BC₃²²⁺ as a chain with a short middle bond: a lower bound from the local energy of a combination of Slater functions

An electron moves around these fixed nuclei, with positions (x, y, z) in bohr:
  1: charge 5 at (0, 0, −1.207)
  2: charge 6 at (0, 0, −0.427)
  3: charge 6 at (0, 0, 0.173)
  4: charge 6 at (0, 0, 0.953)
E is the ground-state energy. In atomic units, without the constant repulsion between the nuclei, H = −∇²/2 + V, where V is the sum over the nuclei of −(charge)/(distance from the nucleus). Write Δ for ∇².
A variational calculation with many Gaussians gives E ≈ −40.87 (computed). The task is to prove a lower bound without a basis set.

Terms that are alike share a coefficient, and are written as sums:
  Σ is over all the nuclei
  Σ_A is over nucleus 1
  Σ_C is over nucleus 3
  Σ_D is over nucleus 4
  Σ_K is over the pair (2, 3), 0.60 apart
  Σ_L is over the pair (1, 2), 0.78 apart
  Σ_M is over the pair (3, 4), 0.78 apart
Inside a sum, a is the electron's distance from the first nucleus and b from the second. So |∇a| = 1 and Δa = 2/a, and c = ∇a·∇b is the cosine of the angle between the directions to the two nuclei. Also r² = x² + y² + z².

For a positive function P, which may have cusps but no kink across a surface, the local energy of φ = P is
  W = Hφ/φ = V − ΔP/(2P).
For any state ψ, integration by parts gives ⟨ψ|H − W|ψ⟩ = ∫|∇ψ − ψ∇φ/φ|²/2 ≥ 0, so E ≥ inf W (Barta's inequality). If P is a linear combination of fixed functions, W ≥ a given bound is one linear constraint on the coefficients for each point, so the best bound comes from linear programs, and needs no integrals. Only a few constraints are active. Adding a multiple of f to P changes W at the rate ((V − W)f − Δf/2)/P. The sum of these rates, weighted by the active constraints' Lagrange multipliers, is the rate at which the best bound starts to change, so it gives the coefficient's sign. The exception is an f that outgrows P far away, as a negative coefficient would then make P negative. Limits are for ε → 0⁺. Where W diverges, the constraint is that its leading coefficient is not negative, and the rates are those of that coefficient. The rates use the printed coefficients. Multipliers and optimized values are only computed. The multipliers add up to 1, apart from those where W diverges, and negligible ones are left out. “Proved” means that P > 0 and W ≥ the bound were verified for all configurations by interval arithmetic on boxes, with 1/r as a coordinate far away, and with each pole bounded through its coefficient. Proved bounds are rounded down, and the gaps and their percentages come from the bounds and E as printed.

Far away, W tends to −k²/2 if P falls off as exp(−kr), so the bound can only approach E if k ≤ √(−2E) ≈ 9.04. Start with equal orbitals on all the nuclei, P = Σ(exp(−8.5a)). At a nucleus, W has a pole with coefficient 8.5/P minus the charge. For one nucleus of each kind:
  nucleus 1: P ≈ 1.001, coefficient 3.492
  nucleus 2: P ≈ 1.007, coefficient 2.441
  nucleus 3: P ≈ 1.007, coefficient 2.441
  nucleus 4: P ≈ 1.001, coefficient 2.492
No pole is negative, and E ≥ −58.1 is proved, which leaves a gap of 17 to the computed E. W is lowest at (0, 0, −0.13), 0.30 from nuclei 2 and 3, which is constraint (1).

Each new term comes from a scan of simple ones, with exponents and constants sized from the variational calculation. Every candidate in turn is added, with all the coefficients roughly optimized, and is set aside if that fails or makes them very large. One of the rest is picked by how close its bound comes to the computed E, with a penalty for a long formula. The other candidates shown are sampled afterwards, favouring those that gain, but leaving out any that beat it or nearly tie. Pairs of the candidates shown are tried too, though some may be skipped. A pair is kept only if it looks clearly better than those tried that include the term picked and have no tiny coefficient. The search also tries dropping a term that it added earlier. These tries are reported only when they are adopted.

Round 1. About 120 candidates are tried for a term βf, including these:
  f = Σ_K((a + b)² exp(−4.25a − 4.25b)), Δf = Σ_K((4(a + b)/a − 8.5(a + b)²/a + 4(a + b)/b − 8.5(a + b)²/b + 4(1 + c) − 34(1 + c)(a + b) + 36.125(1 + c)(a + b)²) exp(−4.25a − 4.25b)). It outgrows P far away, so β ≥ 0.
  f = Σ_K((a + b) exp(−4.25a − 4.25b)), Δf = Σ_K((2/a − 8.5(a + b)/a + 2/b − 8.5(a + b)/b − 17(1 + c) + 36.125(1 + c)(a + b)) exp(−4.25a − 4.25b)). It outgrows P far away, so β ≥ 0.
  f = Σ_C(exp(−8.5a)/(0.5 + a)), Δf = Σ_C((−17/(a(0.5 + a)) + 72.25/(0.5 + a) − 2/(a(0.5 + a)²) + 17/(0.5 + a)² + 2/(0.5 + a)³) exp(−8.5a)).
  f = Σ_K((b² − a²) exp(−15b)), Δf = Σ_K((30a²/b − 90b − 225a² + 60ac + 225b²) exp(−15b)).
  f = Σ_K((b − a) exp(−8.5b)), Δf = Σ_K((−2/a + 2/b − 34 + 17a/b − 72.25a + 72.25b + 17c) exp(−8.5b)).
With all the coefficients optimized again:
  f | rate at (1) | best β | bound
  Σ_K((a + b)² exp(−4.25a − 4.25b)) | 2.5 | 8.6 | −50.4
  Σ_K((a + b) exp(−4.25a − 4.25b)) | 7.5 | 15 | −52.9
  Σ_C(exp(−8.5a)/(0.5 + a)) | −5.0 | −0.27 | −56.4
  Σ_K((b² − a²) exp(−15b)) | 1.2 | 0.76 | −57.1
  Σ_K((b − a) exp(−8.5b)) | 8.3 | 0.42 | −54.7
Keep Σ_K((a + b)² exp(−4.25a − 4.25b)), so that P = Σ(exp(−8.5a)) + β Σ_K((a + b)² exp(−4.25a − 4.25b)).
With β = 9, E ≥ −50.6 is proved, which leaves a gap of 9.7.
At the optimum, the active constraints are:
  (1) (0, 0, 0.005), 0.17 from nucleus 3: multiplier 0.62
  (2) (0, 0, 0.61), 0.34 from nucleus 4: multiplier 0.38

Round 2. About 120 candidates are tried for a term γf, including these:
  f = Σ_M(exp(−8.5a)/(0.2 + b)), Δf = Σ_M((−17/(a(0.2 + b)) + 72.25/(0.2 + b) − 2/(b(0.2 + b)²) + 17c/(0.2 + b)² + 2/(0.2 + b)³) exp(−8.5a)).
  f = Σ_L(ab exp(−4.25a − 4.25b)), Δf = Σ_L((2a/b + 2b/a − 8.5a(2 + c) − 8.5b(2 + c) + 2c + 36.125ab(1 + c)) exp(−4.25a − 4.25b)).
  f = Σ_K(exp(−4.25a − 4.25b)/(a + b)), Δf = Σ_K((−8.5/(a(a + b)) − 8.5/(b(a + b)) + 36.125(1 + c)/(a + b) − 2/(a(a + b)²) − 2/(b(a + b)²) + 17(1 + c)/(a + b)² + 4(1 + c)/(a + b)³) exp(−4.25a − 4.25b)).
  f = Σ_K((b − a) exp(−8.5b)).
  f = Σ_K(exp(−8.5b)/(0.2 + a)), Δf = Σ_K((−17/(b(0.2 + a)) + 72.25/(0.2 + a) − 2/(a(0.2 + a)²) + 17c/(0.2 + a)² + 2/(0.2 + a)³) exp(−8.5b)).
  f = Σ_K(exp(−4.25a − 8.5b)), Δf = Σ_K((−8.5/a − 17/b + 18.0625(5 + 4c)) exp(−4.25a − 8.5b)).
  f = Σ_M(exp(−8.5a)/(0.5 + b)), Δf = Σ_M((−17/(a(0.5 + b)) + 72.25/(0.5 + b) − 2/(b(0.5 + b)²) + 17c/(0.5 + b)² + 2/(0.5 + b)³) exp(−8.5a)).
With all the coefficients optimized again:
  f | rates at (1), (2) | weighted sum | best γ | bound
  Σ_M(exp(−8.5a)/(0.2 + b)) | −0.94, 4.5 | 1.1 | no gain (meaning under about 1% of what is left to gain)
  Σ_L(ab exp(−4.25a − 4.25b)) | −0.013, −0.00070 | −0.0083 | no gain
  Σ_K(exp(−4.25a − 4.25b)/(a + b)) | 9.9, −0.25 | 6.0 | 1.1 | −49.8
  Σ_K((b − a) exp(−8.5b)) | 5.6, 0.49 | 3.7 | 0.45 | −50.1
  Σ_K(exp(−8.5b)/(0.2 + a)) | 14, −2.2 | 7.8 | 0.017 | −50.3
  Σ_K(exp(−4.25a − 8.5b)) | 3.1, −0.12 | 1.9 | 1.4 | −50.2
  Σ_M(exp(−8.5a)/(0.5 + b)) | −0.23, 1.5 | 0.43 | no gain
Keep Σ_K(exp(−4.25a − 4.25b)/(a + b)), so that P = Σ(exp(−8.5a)) + β Σ_K((a + b)² exp(−4.25a − 4.25b)) + γ Σ_K(exp(−4.25a − 4.25b)/(a + b)).
With γ = 1 and β = 15, E ≥ −49.9 is proved, which leaves a gap of 9.0.

Round 3. About 120 candidates are tried for a term δf, including these:
  f = Σ_A(a exp(−8.5a)), Δf = Σ_A((2/a − 34 + 72.25a) exp(−8.5a)).
  f = Σ_K(exp(−4.25a − 4.25b)), Δf = Σ_K((−8.5/a − 8.5/b + 36.125(1 + c)) exp(−4.25a − 4.25b)).
  f = z exp(−15√(0.05 + r²)), Δf = (225r²z/(0.05 + r²) + 15r²z/((0.05 + r²)√(0.05 + r²)) − 75z/√(0.05 + r²)) exp(−15√(0.05 + r²)).
  f = Σ_D(a² exp(−8.5a)), Δf = Σ_D((6 − 51a + 72.25a²) exp(−8.5a)).
With all the coefficients optimized again:
  f | best δ | bound
  Σ_A(a exp(−8.5a)) | no gain
  Σ_K(exp(−4.25a − 4.25b)) | −13 | −48.7
  z exp(−15√(0.05 + r²)) | no gain
  Σ_D(a² exp(−8.5a)) | 2.5 | −47.5
Keep Σ_D(a² exp(−8.5a)), so that P = Σ(exp(−8.5a)) + β Σ_K((a + b)² exp(−4.25a − 4.25b)) + γ Σ_K(exp(−4.25a − 4.25b)/(a + b)) + δ Σ_D(a² exp(−8.5a)).
With δ = 3, γ = 1 and β = 13, E ≥ −47.6 is proved, which leaves a gap of 6.7.

Round 4. So far k = 8.5. Try other values in P = Σ(exp(−ka)) + β Σ_K((a + b)² exp(−0.5ka − 0.5kb)) + γ Σ_K(exp(−0.5ka − 0.5kb)/(a + b)) + δ Σ_D(a² exp(−ka)), optimizing the coefficients for each:
  k = 6.5: −43.1
  k = 7.2: −43.9
  k = 7.8: −45.2
  k = 8.4: −47.2
  k = 8.5: −47.5
  k = 9: −49.7
Keep k = 6.5, so that P = Σ(exp(−6.5a)) + β Σ_K((a + b)² exp(−3.25a − 3.25b)) + γ Σ_K(exp(−3.25a − 3.25b)/(a + b)) + δ Σ_D(a² exp(−6.5a)).
With δ = 3, γ = 0.42 and β = 0.3, E ≥ −43.2 is proved, which leaves a gap of 2.3.
At the optimum, the active constraints are:
  (1) (0, 0, 0.43), 0.26 from nucleus 3: multiplier 0.61
  (2) (0.175, 0, −0.102), 0.33 from nucleus 3: multiplier 0.26
  (3) (0, 0, 0.24), 0.067 from nucleus 3: multiplier 0.13

Round 5. About 120 candidates are tried for a term ηf, including these:
  f = Σ_M(b exp(−6.5a)), Δf = Σ_M((2/b − 13b/a + 42.25b − 13c) exp(−6.5a)).
  f = Σ_K((a − b)² exp(−3.25a − 3.25b)), Δf = Σ_K((4(a − b)/a − 6.5(a − b)²/a − 4(a − b)/b − 6.5(a − b)²/b + 4(1 − c) + 21.125(1 + c)(a − b)²) exp(−3.25a − 3.25b)).
  f = Σ_M(a exp(−6.5b)), Δf = Σ_M((2/a − 13a/b + 42.25a − 13c) exp(−6.5b)).
  f = Σ_M(exp(−6.5a)/(0.2 + b)), Δf = Σ_M((−13/(a(0.2 + b)) + 42.25/(0.2 + b) − 2/(b(0.2 + b)²) + 13c/(0.2 + b)² + 2/(0.2 + b)³) exp(−6.5a)).
With all the coefficients optimized again:
  f | rates at (1), (2), (3) | weighted sum | best η | bound
  Σ_M(b exp(−6.5a)) | −5.0, 0.81, −1.5 | −3.0 | −0.11 | −42.84
  Σ_K((a − b)² exp(−3.25a − 3.25b)) | 0.091, −1.0, 0.43 | −0.15 | −0.59 | −43.00
  Σ_M(a exp(−6.5b)) | −1.6, −0.0083, −0.35 | −1.0 | −0.55 | −42.54
  Σ_M(exp(−6.5a)/(0.2 + b)) | 12, −2.4, 15 | 8.6 | 0.095 | −42.58
Keep Σ_M(a exp(−6.5b)), so that P = Σ(exp(−6.5a)) + β Σ_K((a + b)² exp(−3.25a − 3.25b)) + γ Σ_K(exp(−3.25a − 3.25b)/(a + b)) + δ Σ_D(a² exp(−6.5a)) + η Σ_M(a exp(−6.5b)).
With η = −0.6, δ = 0.2, γ = 0.5 and β = 0.4, E ≥ −42.59 is proved, which leaves a gap of 1.7.

So far, P = Σ(exp(−6.5a)) + 0.4 Σ_K((a + b)² exp(−3.25a − 3.25b)) + 0.5 Σ_K(exp(−3.25a − 3.25b)/(a + b)) + 0.2 Σ_D(a² exp(−6.5a)) − 0.6 Σ_M(a exp(−6.5b))
gives E ≥ −42.59. The gap is 4.2% of the binding energy, −E.

The search went further. Those steps are left out, as each gained little or was not proved, but they did lead to a better bound. The best one proved is E ≥ −42.4, which leaves a gap of 1.5, and comes from
  P = Σ(exp(−6.5a)) + 0.26 Σ_K((a + b)² exp(−3.25a − 3.25b)) + 0.54 Σ_K(exp(−3.25a − 3.25b)/(a + b)) + 0.4 Σ_D(a² exp(−6.5a)) − 0.68 Σ_M(a exp(−6.5b)) − 0.8 Σ_L((a − b)² exp(−3.25a − 3.25b)).